Lowest energy at 6 flux quanta per cell in a rectangular lattice with plane group p2mg

A spinless charge in the infinite plane has H = (−i∇ − A)² + V, with

V = −0.2 C₁ − 0.1 C₂
C₁ = sin x sin y
C₂ = cos 2x cos y

The coordinates are the phases bᵢ·r of the cell's reciprocal basis, so ∇² = ∂x² + 0.75∂y², with energies in units of ħ²b₁²/2m. Reciprocal vectors G = (h, j) have integer entries, and |G|² = h² + 0.75j². Lengths are in units of 1/b₁. The field B = curl A is uniform, and B times the cell's area is 2π × 6. Bound the bottom E₀ of the spectrum.

Bounds are rounded outwards (lower ones down, upper ones up) unless marked ≈, and the factors exp(−X/2) and √(1 − exp(−X)) below are rounded up. Percentages come from the printed numbers.

The cell's area is 4π²/√0.75, so B ≈ 0.82699334, and without V the Landau levels are (2n + 1)B. Term by term V ≥ −(0.2×1 + 0.1×1) = −0.3, and subdividing the cell proves V ≥ v = −0.224. Hence E₀ ≥ B + v ≥ 0.6029. By the diamagnetic inequality, E₀ is also at least its value with no field, which plane waves put above −0.0063. To mix the two, let K = (−i∇ − A)² ≥ B and write H = 0.9K + (0.1K + V). The bracket is at least the bottom of −0.1∇² + V, which plane waves put above −0.0551. So E₀ ≥ 0.9B − 0.0551 ≥ 0.6891, better than either.

Let P project on the lowest Landau level. It turns a wave exp(iG·r) into exp(−X/2) times a unitary, with X = |G|²/2B. These are the waves of V and V²:

wave | G² | sum of coefficients' sizes ≤ | X | exp(−X/2) ≤
C₁ | 1.75 | 1 | 1.05805 | 0.590
C₂ | 4.75 | 1 | 2.872 | 0.238
C₃ = cos 2y | 3 | 1 | 1.814 | 0.404
C₄ = cos 2x | 4 | 1 | 2.42 | 0.299
C₅ = sin x sin 2y | 4 | 1 | 2.42 | 0.299
C₆ = cos 2x cos 2y | 7 | 1 | 4.23 | 0.121
C₇ = sin 3x sin 2y | 12 | 1 | 7.26 | 0.027
C₈ = cos 4x | 16 | 1 | 9.67 | 0.008
C₉ = cos 4x cos 2y | 19 | 1 | 11.5 | 0.004

So ‖PVP‖ ≤ 0.2×0.59 + 0.1×0.238 = 0.1418. Each wave leaks out of the level with amplitude √(1 − exp(−X)), so the squared coupling to higher levels is at most (0.2×0.809 + 0.1×0.972)² ≤ 0.0671. It's also at most ‖PV²P‖, and
V² = 0.0125 − 0.0075 C₃ − 0.01 C₄ − 0.01 C₅ + 0.01 C₆ + 0.01 C₇ + 0.0025 C₈ + 0.0025 C₉
makes that at most 0.0125 + 0.0075×0.404 + 0.01×0.299 + 0.01×0.299 + 0.01×0.121 + 0.01×0.027 + 0.0025×0.008 + 0.0025×0.004 ≤ 0.0231. The two blocks of H are at least B − 0.1418 ≥ 0.68519 and 3B + v ≥ 2.25698. The 2×2 matrix with that diagonal and squared coupling 0.0231 gives E₀ ≥ 0.6706, which is no improvement. From above, the level's Gaussian state damps each wave by exp(−X). Centred at (1/2, 1/2)π, where C₁ ≈ 1.00 and C₂ ≈ 0, it gives E₀ ≤ 0.7576.

The unitaries for (1, 0) and (0, 1) commute up to exp(±2πi × 1/6), so they reduce to 6×6 clock and shift matrices, times phases exp(iθ₁) and exp(iθ₂). Now let P keep N levels. At each θ, Ritz's method gives an upper bound. Any E < (2N + 1)B + v is a lower one if no eigenvalue falls below it on subtracting [PV²P − (PVP)²]/[(2N + 1)B + v − E] (Schur). The best state's energy is stationary in θ, so a grid of half-spacing δ misses it by at most ½Σ|V(G)|(|h| + |j|)²δ² ≈ 0.850δ², an allowance that the lower bounds include.

N | (2N + 1)B + v | E₀ ≥ | E₀ ≤ | width/(B − E₀) | allowance for θ | time
1 | 2.26 | 0.7397 | 0.7449 | 6.1% | 8.0×10⁻⁵ | 0.3 s
2 | 3.91 | 0.7418 | 0.7436 | 2.1% | 8.9×10⁻⁶ | 0.4 s
4 | 7.22 | 0.74209 | 0.74232 | 0.27% | 8.9×10⁻⁶ | 0.7 s
8 | 13.83 | 0.742123 | 0.742136 | 0.015% | 8.9×10⁻⁶ | 1.3 s
14 | 23.76 | 0.7421239 | 0.7421329 | 0.011% | 8.9×10⁻⁶ | 3.3 s

So 0.7421239 ≤ E₀ ≤ 0.7421329, and the lattice lowers the energy by between 0.0848604 and 0.0848695. The lowest level's upper bound alone finds 97% of the proved 0.0848604. At other fields:

flux quanta | B | E₀ | B − E₀
0 | 0 | [−0.0063, −0.0062] | [0.0062, 0.0063]
3 | 0.413497 | [0.3614, 0.3618] | [0.0516, 0.0521]
6 | 0.82699334 | [0.7421239, 0.7421329] | [0.0848604, 0.0848695]
12 | 1.65399 | [1.5291, 1.5294] | [0.1245, 0.1249]